Temple and Lehmann bounds for a Coulomb potential with an exponential core in the g wave

In the continuum in three dimensions, H = −½∇² + V(r) in atomic units, with V(r) = −1/r + 0.5e^(−0.5r). Bound the lowest level E with ℓ = 4, using N-term polynomials in r times r⁵ e^(−0.2r) or in r² times r⁵ e^(−0.0035r²) as reduced radial functions. Errors are relative to the binding energy.

Bounds are rounded outwards (lower ones down, upper ones up), and Temple's parameter ρ is rounded down. Errors and the gap come from the printed numbers.

Temple's bound, E ≥ ⟨H⟩ − σ²/(ρ − ⟨H⟩) with σ² = ⟨H²⟩ − ⟨H⟩², follows from (H − E)(H − ρ) ≥ 0. It needs a ρ above ⟨H⟩ and no higher than the rest of this sector's spectrum. Interval arithmetic shows V ≥ −1/r. That Coulomb potential, a constant plus ½[−b/r] with b = 2, adds ½[−b²/(2n + 10)²] to that constant for n nodes. It therefore has its second level at ½[−(2/12)²] ≈ −0.013889, so take ρ = −0.0139. For reference, node counting gives −0.0199373816 < E < −0.0199373815. The tables give the N-term Ritz upper bound, that state's variance and Temple bound, and Lehmann's lower bound. Brackets give errors from the middle of the node count's interval.

For u = r⁵ e^(−0.2r), Hu/u = 0.5e^(−0.5r) − 0.02. ⟨e^(−0.5r)⟩ = 4194304/31381059609 ≈ 0.000133657, so ⟨H⟩ ≈ −0.01993317. The square is 0.0004 − 0.02e^(−0.5r) + 0.25e^(−r), so ⟨H²⟩ ≈ 0.0004000000 − 0.0000026731 + 0.0000002589 ≈ 0.0003975858 and σ² ≈ 2.545×10⁻⁷. Temple subtracts (2.545×10⁻⁷)/0.006033 ≈ 0.00004218.
With u normalized and ru added, the matrices of 1, H and H² are S ≈ [[1, 27.5], [27.5, 825]], H ≈ [[−0.0199332, −0.549183], [−0.549183, −15.9891]] and G ≈ [[0.000397586, 0.0109527], [0.0109527, 0.313685]]. From the unrounded entries, Ritz's equation is λ² + 0.032420356λ + 0.00024889403 ≈ 0. Lehmann's bound, the best Temple bound in the span, is the root below ρ of det(G − ρH − λ(H − ρS)), here λ² + 0.019650274λ − 6.0821384×10⁻⁶ ≈ 0.
N | Ritz | its σ² | its Temple bound | Lehmann
1 | −0.0199331 (0.021%) | 2.54×10⁻⁷ | −0.019976 (0.19%) | −0.019976 (0.19%)
2 | −0.0199352 (0.011%) | 1.88×10⁻⁷ | −0.019967 (0.15%) | −0.019956 (0.093%)
3 | −0.0199361 (0.0064%) | 1.29×10⁻⁷ | −0.019958 (0.10%) | −0.019952 (0.073%)
4 | −0.01993675 (0.0032%) | 7.63×10⁻⁸ | −0.019950 (0.063%) | −0.0199431 (0.029%)
6 | −0.01993726 (0.00061%) | 1.65×10⁻⁸ | −0.0199400 (0.013%) | −0.0199389 (0.0076%)
8 | −0.019937369 (0.000063%) | 1.60×10⁻⁹ | −0.01993764 (0.0013%) | −0.01993752 (0.00069%)
At N = 8 (50 ms), the Ritz state's innermost 1% of probability carries 73% of σ², and its outermost 1% carries 4%.

For u = r⁵ e^(−0.0035r²), Hu/u = −1/r + 0.0385 − 0.0000245r² + 0.5e^(−0.5r). ⟨1/r⟩ = 64√70/(7875√π) ≈ 0.0383622, ⟨r²⟩ = 5500/7 ≈ 785.714 and ⟨e^(−0.5r)⟩ ≈ 0.0000357756, so ⟨H⟩ ≈ −0.0190943. The square is 1/r² − 0.077/r + 0.00148225 + 0.000049r − 0.0000018865r² + 0.00000000060025r⁴ − e^(−0.5r)/r + 0.0385e^(−0.5r) − 0.0000245r²e^(−0.5r) + 0.25e^(−r), so ⟨H²⟩ ≈ 0.001555555556 − 0.002953889332 + 0.001482250000 + 0.001342676969 − 0.001482250000 + 0.000437937500 − 0.000002546924 + 0.000001377362 − 0.000000214842 + 0.000000021950 ≈ 0.00038091824 and σ² ≈ 0.000016326. Temple subtracts 0.000016326/0.0051943 ≈ 0.003143.
Adding r²u gives S ≈ [[1, 785.714], [785.714, 729592]], H ≈ [[−0.0190943, −15.0222], [−15.0222, −12976.8]] and G ≈ [[0.000380918, 0.297871], [0.297871, 249.66]]. From the unrounded entries, Ritz's equation is λ² + 0.0294135λ + 0.000197035 ≈ 0. Lehmann's is λ² + 0.0206216λ − 0.0000337630 ≈ 0.
N | Ritz | its σ² | its Temple bound | Lehmann
1 | −0.01909 (4.3%) | 0.0000163 | −0.0223 (12%) | −0.0223 (12%)
2 | −0.01909 (4.3%) | 0.0000162 | −0.0223 (12%) | −0.0222 (11%)
3 | −0.01975 (0.94%) | 7.16×10⁻⁶ | −0.0210 (5.3%) | −0.02062 (3.4%)
4 | −0.01976 (0.89%) | 6.90×10⁻⁶ | −0.0210 (5.3%) | −0.02061 (3.4%)
6 | −0.019887 (0.25%) | 3.30×10⁻⁶ | −0.02044 (2.5%) | −0.02024 (1.5%)
8 | −0.019919 (0.092%) | 1.66×10⁻⁶ | −0.02020 (1.3%) | −0.02009 (0.77%)
At N = 8 (2.1 s), the Ritz state's innermost 1% of probability carries 57% of σ², and its outermost 1% carries 5%.

With ρ = −0.0139, the tables give at best −0.01993752 ≤ E ≤ −0.019937369, a gap of 0.00076%.